Ground-space overlaps and the gap of a qutrit chain with a matrix-product ground state

On an infinite chain with the states |0⟩, |1⟩, |2⟩, Ω has amplitudes ⋯A(s₁)A(s₂)⋯, where
A(0) = [[1,0], [1,2]]
A(1) = [[1,1], [1,2]]
A(2) = [[1,1], [0,0]]
In H = Σhᵢ, each h projects 2 adjacent sites on the kernel of their density matrix in Ω. Bound the bulk gap Δ.

All bounds are rounded outwards (lower ones down, upper ones up). Percentages come from the printed bounds.

The entries of A(s₁)A(s₂) give the 2-site states that occur in Ω:
(1,1): |00⟩ + |01⟩ + |02⟩ + 2|10⟩ + 2|11⟩ + |12⟩ + 2|20⟩ + 2|21⟩ + |22⟩
(1,2): |01⟩ + |02⟩ + 2|10⟩ + 3|11⟩ + |12⟩ + 2|20⟩ + 3|21⟩ + |22⟩
(2,1): 3|00⟩ + 3|01⟩ + |02⟩ + 3|10⟩ + 3|11⟩ + |12⟩
(2,2): 4|00⟩ + 5|01⟩ + |02⟩ + 4|10⟩ + 5|11⟩ + |12⟩
They span 4 of 9 dimensions. Products of length 2 span all 2×2 matrices and 3 sites have exactly 4 zero-energy states. So on any longer stretch those differ only by their end indices, and Ω is the infinite chain's only one.

Lower bounds. Let εₘ be the least nonzero level of m consecutive terms with open ends. Terms more than 1 apart commute, so their products are ≥ 0, and ‖h‖ ≤ 1. Squaring the block and adding its translates, as Knabe did, then gives Δ ≥ (mεₘ − 1)/(m − 1), which no length below makes positive. A semidefinite program also finds a γ for which H² − γH splits into positive m-term pieces and positive distant products, so Δ ≥ γ.
m | largest matrix | εₘ ≥ | unknowns in the program | γ | seconds
2 | 27 | 0.1063 | 15 | fails (≈ −0.33) | 0.01
3 | 81 | 0.1331 | 276 | 0.130 | 0.1
4 | 243 | 0.1370 | 3003 | 0.1698 | 9
5 | 729 | 0.1381 | – | not run | 0.6

The transfer map E(X) = ΣA(s)XA(s)ᵀ is [[3,2,2,2], [2,4,1,2], [2,1,4,2], [2,4,4,8]] on X₁₁,X₁₂,X₂₁,X₂₂. From (x − 1)(x − 3)²(x − 12) = 0 its top eigenvalue is λ = 12, with left eigenvector L = [[6,8], [8,11]] and right R = [[2,2], [2,5]]. The next in modulus is 3, so the correlation length is 0.721.

Inner products of n-site ground states are entries of Eⁿ:
E²: [[21,24,24,30], [20,29,20,30], [20,20,29,30], [38,56,56,84]]
E³: [[219,282,282,378], [218,296,269,378], [218,269,296,378], [506,692,692,972]]
E⁴: [[2541,3360,3360,4590], [2540,3401,3320,4590], [2540,3320,3401,4590], [6230,8360,8360,11556]]
They fix δ = ‖G_XY G_YZ − G_XYZ‖, where G projects on the zero-energy states of adjacent stretches X, Y, Z. Following Fannes, Nachtergaele and Werner, cover the chain by blocks XY of m terms, s = |X| = |Z| sites apart. Each is at least εₘ(1 − G), and those projectors add up to an operator with gap at least 1 − 2δ. Averaging over the s placements gives Δ ≥ (s/m)εₘ(1 − 2δ):
2+1+2 sites: δ ≤ 0.516, no bound
2+2+2 sites: δ ≤ 0.156, Δ ≥ (2/3)·0.1331·0.688 ≥ 0.0610
3+2+3 sites: δ ≤ 0.09, Δ ≥ (3/4)·0.1370·0.82 ≥ 0.0842
3+3+3 sites: δ ≤ 0.0233, Δ ≥ (3/5)·0.1381·0.9534 ≥ 0.0789
Nachtergaele's martingale method instead sorts an excitation by the leftmost site Z at which it leaves the ground space. If YZ has n sites and m terms, X is infinite and δ√n < 1, then Δ ≥ εₘ(1 − δ√n)²/m:
∞+2+1 sites: δ ≤ 0.283, δ√3 ≤ 0.491, Δ ≥ 0.1063·0.509²/2 ≥ 0.0137
∞+3+1 sites: δ ≤ 0.0766, δ√4 ≤ 0.154, Δ ≥ 0.1331·0.846²/3 ≥ 0.0317
∞+4+1 sites: δ ≤ 0.0195, δ√5 ≤ 0.044, Δ ≥ 0.1370·0.956²/4 ≥ 0.0313
∞+5+1 sites: δ ≤ 0.0049, δ√6 ≤ 0.013, Δ ≥ 0.1381·0.987²/5 ≥ 0.0269

One site has density matrix [[73,91,28], [91,114,35], [28,35,11]]/198. A single mode Σₓe^(ikx)(Oₓ − ⟨O⟩)Ω is orthogonal to Ω, so Δ is at most its energy f/S, where f and S are the Fourier sums over all x of ⟨O₀†HOₓ⟩ and of the connected Cₓ = ⟨O₀†Oₓ⟩. Cₓ and S come from unrounded values:
O | ⟨O⟩ | C₀, C₁, C₂ | f | k | S | Δ ≤
|0⟩⟨0| | 73/198 | 0.233, −0.00672, −0.00171 | 0.2143 − 0.1258 cos k | 0 | 0.2148 | 0.413
|0⟩⟨1| | 91/198 | 0.365, 0.00594, 0.00138 | 0.315 − 0.176 cos k | 0 | 0.380 | 0.366
|0⟩⟨2| | 14/99 | 0.0356, 7/4356, 23/58806 | 0.0306 − (69/3982) cos k | 0 | 0.0398 | 0.334
|1⟩⟨0| | 91/198 | 0.157, 0.00594, 0.00138 | 0.114 − 0.0389 cos k | 0 | 0.173 | 0.435
|1⟩⟨1| | 19/33 | 266/1089, −0.00216, −0.000496 | 0.1813 − 0.08414 cos k | 0 | 0.2386 | 0.408
|1⟩⟨2| | 35/198 | 0.0243, −0.00277, −0.000675 | 0.01850 − 0.01176 cos k | 0 | 0.01698 | 0.397
|2⟩⟨0| | 14/99 | 0.349, 7/4356, 23/58806 | 0.2579 − (77/1086) cos k | 0 | 0.3529 | 0.530
|2⟩⟨1| | 35/198 | 0.545, −0.00277, −0.000675 | 0.405 − 0.126 cos k | 0 | 0.537 | 0.520
|2⟩⟨2| | 1/18 | 17/324, 1/648, 1/2592 | 0.03918 − 0.01034 cos k | 0 | 55/972 | 0.510
Optimizing a plane wave of one tensor that replaces the A's on 1, 2, 3, 4, 5 sites (8, 24, 72, 216, 648 parameters, 2 s) gives Δ ≤ 0.259, 0.186, 0.1798, 0.1789, 0.1787 at k = 0.

So 0.1698 ≤ Δ ≤ 0.1787, a width of 5.0% of the upper bound. Overlapping blocks reach 47% of the upper bound, and the martingale method 18%.